Four bosons on a ring with a barrier

Four bosons (ħ = m = 1) move in the continuum on a ring of circumference 4, with −2 ≤ x ≤ 2, in the potential v(x) = 2χ[−0.25, 0.25], where χ is 1 on its interval and 0 elsewhere. They have the softened dipolar repulsion w(r) = 0.5/(r² + 1)^(3/2) along the chord r = (4/π)|sin(πΔx/4)|. E is the lowest level without flux. What does a flux Φ of half a quantum do?

Bounds, including those on w and one-particle levels, are rounded outwards (lower ones down, upper ones up). Tabulated gaps come from the printed numbers.

The lowest one-particle levels are:
Φ | orbital | free wavenumber | energy to first order in v | certified at least
0 | 1 | 0 | 0 + 0.250 | 0.159
0 | 2, 3 | ±(1/2)π | 1.234 + 0.250 ± 0.225 | 1.256, 1.695
½ | 1, 2 | ±(1/4)π | 0.308 + 0.250 ± 0.244 | 0.314, 0.690
Dropping w gives E ≥ 4 × 0.159 = 0.636, and w ≥ w(4/π) ≥ 0.117 for each of six pairs raises that to 1.338.

A preliminary trial state gives E ≤ 2.19. Bazley's inequality w ≥ P[P(w + c)⁻¹P]⁻¹P − c holds for any projection P and shift c > 0. If P keeps the orbital products with energy under the cutoff 2.19 + 6c, all others stay at or above 2.19, and a finite matrix gives the bound. Projected singly, the pairs in the orbitals (1,1,1,1), even or odd under exchange, would trade means for harmonic means:
pair | number | ⟨w⟩ | 1/⟨1/(w + 0.3)⟩ − 0.3
(1,1) even | 6 | 0.266 | 0.238
First order is about 0.636 + 6 × 0.266 ≈ 2.232. The cutoff 3.99 keeps seven states and gives 2.169. The best trial state's main configurations in the first eight orbitals have these uncertified weights.
orbitals | energy | in that matrix's lowest state | in the best trial state
(1,1,1,1) | 4 × 0.159 = 0.636 | 0.9809 | 0.9795
(1,1,1,3) | 3 × 0.159 + 1.695 = 2.172 | 0.0091 | 0.0102
(1,1,2,2) | 2 × 0.159 + 2 × 1.256 = 2.830 | 0.0075 | 0.0077
(1,1,3,3) | 2 × 0.159 + 2 × 1.695 = 3.708 | 0.0024 | 0.0025
all others | – | 0.0001 | 0.0001

Rayleigh–Ritz gives upper bounds, and gaps are relative to w's effect, 1.55.
c | cutoff | states | lower | upper | gap | time
0.3 | 3.99 | 7 | 2.169 | 2.187 | 1.2% | 30 ms
1 | 8.19 | 24 | 2.1800 | 2.1855 | 0.35% | 40 ms
2 | 14.19 | 61 | 2.18445 | 2.18483 | 0.025% | 40 ms
5 | 32.19 | 242 | 2.184717 | 2.184794 | 0.0050% | 90 ms
10 | 62.19 | 790 | 2.184723 | 2.184793 | 0.0045% | 0.35 s
At the fixed cutoff 32.19, c = 0.25 gives 2.184653, c = 2.5 gives 2.184711, c = 5 gives 2.184717 and c = 5.5 gives only the omitted states' 32.19 − 6 × 5.5 = −0.81. Altogether 2.184723 ≤ E ≤ 2.184793. Even without w, the enclosures of the orbital energies would leave a gap of 5.7×10⁻⁵.

The same method encloses the other state.
state | bound without w | main orbitals and weight | lower | upper | minus E
lowest level at Φ = ½ | 1.256 | (1,1,1,1), 95% | 2.979794 | 2.979814 | [0.795001, 0.795091]
The flux raises the ground state by between 0.795001 and 0.795091.

Other repulsions give:
w | ground state at Φ = 0 | at Φ = ½ | shift
0.05/(r² + 1)^(3/2) | [0.79608, 0.79615] | [1.43564, 1.43566] | [0.63949, 0.63958]
0.125/(r² + 1)^(3/2) | [1.03264, 1.03271] | [1.70068, 1.70070] | [0.66797, 0.66806]
0.25/(r² + 1)^(3/2) | [1.42202, 1.42210] | [2.13554, 2.13556] | [0.71344, 0.71354]
0.75/(r² + 1)^(3/2) | [2.92960, 2.92969] | [3.79179, 3.79183] | [0.86210, 0.86223]